Error bounds on the dipole moment μ_y of 8-oxoguanine

8-Oxoguanine, C₅H₅N₅O₂, has the SMILES Nc1nc2[nH]c(=O)[nH]c2c(=O)[nH]1, whose order numbers its heavy atoms. It is held planar, with these (y, z) in Å: N1 (1.11, 2.90), C2 (0.54, 1.66), N3 (1.32, 0.60), C4 (0.64, −0.57), N5 (1.20, −1.83), C6 (0.20, −2.83), O7 (0.37, −4.03), N8 (−0.99, −2.11), C9 (−0.73, −0.74), C10 (−1.61, 0.38), O11 (−2.83, 0.44), N12 (−0.83, 1.59), H on N1 (2.12, 2.95), H on N1 (0.58, 3.75). The other hydrogens lie on the outer bisectors, with N–H = 1.01 Å. Ĥ is the Coulomb Hamiltonian of 8 of its 16 valence π electrons (78 electrons in all are frozen) in 8 orbitals: π₅² π₆² π₇² π₈² of Hartree–Fock (RHF) in 6-31G, and the 4 virtual π combinations closest to the STO-3G space. Its rounded integrals define a finite-basis problem, not the continuum one. Energies are in mEh, with totals counted from E(RHF) = −613.996 Eh. The Fock levels are π₅ −475 (43% on N8), π₆ −451 (34% on N1), π₇ −413 (33% on N3), π₈ −298 (30% on C9), π₉ 162 (31% on C4), π₁₀ 206 (34% on C2), π₁₁ 281 (51% on C6) and π₁₂ 387 (24% on C9). Percentages are uncertified weights of orbitals on atoms and, below, of vectors in excitations i → a of the RHF determinant (only the largest are listed).

ψ is the lowest of 1764 ¹A′ states (in Cs), and A is the dipole moment μ_y, Σqy over all charges q, about the centre of nuclear charge (in D). Operators are projected on these states. Atomic orbitals are the valence STO-3G functions, projected on all valence π orbitals, inactive ones included, and Löwdin-orthogonalized. Enclose ⟨A⟩ in ψ from the means E, a and standard deviations σ, Δ of Ĥ, A in trial states φ: the normalized Møller–Plesset wavefunctions through a given order. A sharp floor under the second level may be used. Bounds are rounded outwards. Widths are taken from the printed bounds; other table entries, intermediate steps and diagnostics use unrounded values.

As an exception, ratios quoted in the text come from the printed numbers. Bounds on sin θ and the margin after ± are rounded up, and the worst-case cos θ down.

The one-electron matrix of A has the rounded eigenvalues −6.27, −4.72, −4.31, −2.09, 1.05, 2.96, 4.06, 10.17, and the frozen electrons add 1.97. Filling the unrounded ones from either end with 4 pairs gives A₋ = −32.9 ≤ A ≤ A₊ = 38.5. Shell by shell, RHF gives 1.969 (frozen electrons) + 2×0.707 (π₅) + 2×2.489 (π₆) − 2×4.172 (π₇) + 2×1.386 (π₈) ≈ 2.79. The determinant's Δ² = 2×3.79² (π₈ → π₉) + 2×2.25² (π₆ → π₁₀) + 2×1.78² (π₇ → π₁₀) + 2×1.73² (π₅ → π₁₁) + 2×1.65² (π₈ → π₁₀) + 2×1.10² (π₆ → π₁₁) + … ≈ 7.95², and its σ² = 177² is 7.0% π₈² → π₉², 6.5% π₈² → π₁₂² and 5.8% π₅² → π₁₁². The second ¹A′ level (79% π₈ → π₉), rounded down, is β = 221. A verified Cholesky factorization of Ĥ − β plus a rank-one term proves that only ψ lies below it (this step needs the whole matrix, and is not timed below).

Write ψ = φ cos θ + χ sin θ, with χ ⊥ φ. Any admixture of levels above β adds to the spread of φ's energy, so (Temple, Eckart) tan θ ≤ σ/(β − E), which for order 1 is 58.79/(221 + 30.8): at worst, sin θ = 0.2274 and cos θ = 0.9738. If B ⪰ 0 has mean b in φ, Cauchy–Schwarz gives ⟨B⟩ ≥ ⟨ψ|B|φ⟩²/b ≥ (b cos θ − Δ sin θ)²/b for a positive bracket (Weinhold). Here a = 2.77 and Δ = 7.314. For B = A + 32.9 the bracket is 35.67×0.9738 − 7.314×0.2274 = 33.07, so ⟨A⟩ ≥ −32.9 + 33.07²/35.67 ≈ −2.3. For B = 38.5 − A the bracket is 35.73×0.9738 − 7.314×0.2274 = 33.13, so ⟨A⟩ ≤ 38.5 − 33.13²/35.73 ≈ 7.8. Without Δ, the bound a ± (A₊ − A₋) sin θ = 2.77 ± 16.3 is 3.2 times as wide.

The same steps for each trial state, with the milliseconds taken to find it, give:
φ | dimension | ms | E | σ | a | Δ | sin θ ≤ | lower | upper
RHF | 1 | <0.1 | 0.0 | 177 | 2.79 | 7.95 | 0.625 | −18.3 | 23.8
order 1 | 153 | 2 | −30.8 | 58.8 | 2.77 | 7.31 | 0.228 | −2.3 | 7.8
order 2 | 1195 | 4 | −34.3 | 24.8 | 2.68 | 7.14 | 0.0969 | 0.9 | 4.4
order 3 | 1747 | 6 | −34.9 | 11.4 | 2.64 | 7.07 | 0.0447 | 1.9 | 3.4
order 4 | 1764 | 8 | −35.0 | 5.43 | 2.63 | 7.04 | 0.0213 | 2.31 | 2.95
order 6 | 1764 | 10 | −35.1 | 1.27 | 2.62 | 7.03 | 0.00496 | 2.55 | 2.70
order 8 | 1764 | 13 | −35.1 | 0.301 | 2.622 | 7.02 | 0.00118 | 2.605 | 2.639

The RHF value, 2.7885, is first excluded by order 6, and order 8 proves that correlation in this space lowers ⟨A⟩ by 0.149 to 0.184 D. ⟨A⟩ is positive, as order 2 is the first to prove. The width at order 8 is 20% of 0.167, the distance from RHF's 2.789 to the uncertified true 2.622.

Diagonalization (uncertified) gives E₀ = −35.06 and ⟨A⟩ = 2.6221, and locates the slack. For some of the trial states, the table compares the bound on sin θ that an exact E₀ would allow with the true value, and then shows what the error χ is made of and how much it changes ⟨A⟩:
φ | E − E₀ | Eckart's √((E − E₀)/(β − E₀)) | true sin θ | χ | unsigned cosine of χ and (A − a)φ | linear term, sin 2θ ⟨χ, Aφ⟩ | ⟨A⟩ − a
order 1 | 4.2 | 0.13 | 0.077 | 74% doubles | 0.14 | −0.15 | −0.15
order 2 | 0.76 | 0.055 | 0.034 | 62% doubles | 0.12 | −0.059 | −0.057
order 3 | 0.16 | 0.025 | 0.016 | 55% doubles | 0.084 | −0.018 | −0.018
order 4 | 0.035 | 0.012 | 0.0073 | 51% doubles | 0.041 | −0.0042 | −0.0041
order 6 | 0.0019 | 0.0027 | 0.0017 | 47% doubles | 0.026 | 0.00060 | 0.00061

At order 2, the bound on sin θ is 2.9 times the truth: it allows for an error only 256 above E₀, while the root-mean-square excitation is 736. For order 2, (A − a)φ is 95% singles and χ mainly doubles, and taking the two as parallel overstates the linear term 8.3-fold.

With order 8's sin θ ≤ 0.00118, other observables are bounded too:
observable | range | RHF | a | Δ | lower | upper
π population of N1, the number of electrons in its atomic orbital | [0.73, 2] | 1.8117 | 1.8094 | 0.304 | 1.8087 | 1.8102
spatial extent, Σr² over the 8 active electrons, about the centre of nuclear charge (in a₀²) | [97, 238] | 192.778 | 192.710 | 18.1 | 192.666 | 192.753